Closed-form bounds for an acyclic C₁₂H₁₄ non-Kekulé diradical in the Hubbard model

The molecule is C₁₂H₁₄, with the SMILES [CH2]C=C(C=CC=C)C([CH2])=CC=C. Its 12 carbons, numbered in that order, have one π orbital each, and the 11 bonds are 1–2–…–7, 8–9, 10–11–12, 3–8 and 8–10. The Hamiltonian is H = −t Σ hᵢⱼ + U Σ nᵢ↑nᵢ↓, where hᵢⱼ = Σσ (c†ᵢσ cⱼσ + h.c.) hops along a bond. Here t = 1 and U = 1, so energies are in units of t.

We bracket E₀, the lowest energy of this finite lattice model with 12 π electrons, from the bond graph and its spectrum. Working figures are rounded, while bounds come from interval arithmetic.

Bounds are rounded outwards (lower ones down, upper ones up), and working figures to the nearest. Gaps and percentages come from the printed bounds, and a percentage after “at least” is rounded down.

The graph is bipartite, with the seven atoms 1, 3, 5, 7, 9, 10 and 12 on one sublattice and five on the other, so by Lieb's theorem the ground state has spin 1. Its adjacency matrix A has two zero eigenvalues, and the others are ±x, where y = x² solves y⁵ − 11y⁴ + 43y³ − 74y² + 55y − 14 = 0. So x = 2.1679, 1.6616, 1.4142, 1 and 0.7345. Dropping the repulsion gives E₀ ≥ −2Σx ≥ −13.957.

Langer and Mattis's bound splits H − 3 by spin, into two copies of Tσ + 0.25Σsᵢ(nᵢσ − ½), where Tσ is one spin's hopping and sᵢ = 2nᵢ,−σ − 1 = ±1 is conserved. With s the diagonal matrix of those signs, each is at least −½tr√(A² + 0.0625 − 0.25(As + sA)). Changing sign on one sublattice reverses only the last term, so by concavity it can be dropped:
E₀ ≥ 3 − tr√(A² + 0.0625) ≈ 3 − 2(2.1823 + 1.6803 + 1.4361 + 1.0308 + 0.7759) − 2×0.25 = −11.7108, and the certified bound is E₀ ≥ −11.711.

Counting closed walks avoids the eigenvalues. From tr A² = 22, Jensen's inequality gives E₀ ≥ 3 − 12√(11/6 + 0.0625) ≥ −13.523. The graph has 11 bonds, 12 two-bond paths, 13 three-bond paths and two three-armed stars, so tr A⁴ = 2×11 + 4×12 = 70 and tr A⁶ = 2×11 + 12×12 + 6×13 + 12×2 = 268. The Gauss rule with these moments of y = x² has nodes at the roots of 89y² − 419y + 249, 0.6977 and 4.0102, with weights 7.8859 and 4.1141. It can only overestimate √(y + 0.0625), whose fourth derivative is negative, so E₀ ≥ −12.179, which recovers 74% of the 1.812 that Jensen lost.

For upper bounds, let the two spins fill the negative levels of −A with opposite staggered potentials ±Δ. At Δ = 0.1, with ω = √(x² + Δ²), each eigenvalue ±x contributes −x²/ω to the hopping energy and Δ/ω to the total staggered moment.

x | eigenvalues | ω | x²/ω | Δ/ω
2.1679 | 2 | 2.1702 | 2.1656 | 0.0461
1.6616 | 2 | 1.6646 | 1.6586 | 0.0601
1.4142 | 2 | 1.4177 | 1.4107 | 0.0705
1.0000 | 2 | 1.0050 | 0.9950 | 0.0995
0.7345 | 2 | 0.7413 | 0.7278 | 0.1349
0.0000 | 2 | 0.1000 | 0.0000 | 1.0000

The hopping energy is −13.9154, and the moment per atom is m = 0.23518. Each atom's double occupancy is (1 − mᵢ²)/4, and uneven moments only lower the total, so this spin-density wave's repulsion is at most 3(1 − m²) ≈ 2.8341, and E₀ ≤ −11.081. A self-consistent unrestricted determinant reaches −11.145, with |n↑ − n↓| = 0.53 (9), 0.43 (12), 0.40 (10), 0.29 (7), 0.28 (1), 0.26 (5), 0.25 (3), 0.10 (11), 0.09 (4, 8), 0.08 (2) and 0.07 (6) on the atoms in brackets.

A product of singlets puts the two-electron ground state on 2–3, 4–5, 6–7, 8–10 and 11–12 (0.5 − √4.25 = −1.5616 each), and leaves one electron on each of atoms 1 and 9. The other six bonds average to zero, so E₀ ≤ −7.807.

With the unrestricted determinant, −11.711 ≤ E₀ ≤ −11.145, a gap of 5.1% of that state's binding energy from separate atoms. A Lanczos vector over 627,264 determinants reaches −11.352, so at least 36% of that gap is on the upper side. The ground state is also a trial state at any other U′, with energy E₀ + (U′ − 1)D, where D = Σ⟨nᵢ↑nᵢ↓⟩. Langer and Mattis's bound is −13.957 at U′ = 0 and −9.193 at U′ = 2.5, so (−9.193 + 11.352)/1.5 ≤ D ≤ (−11.352 + 13.957)/1. The mean double occupancy D/12 therefore lies between 0.119 and 0.218.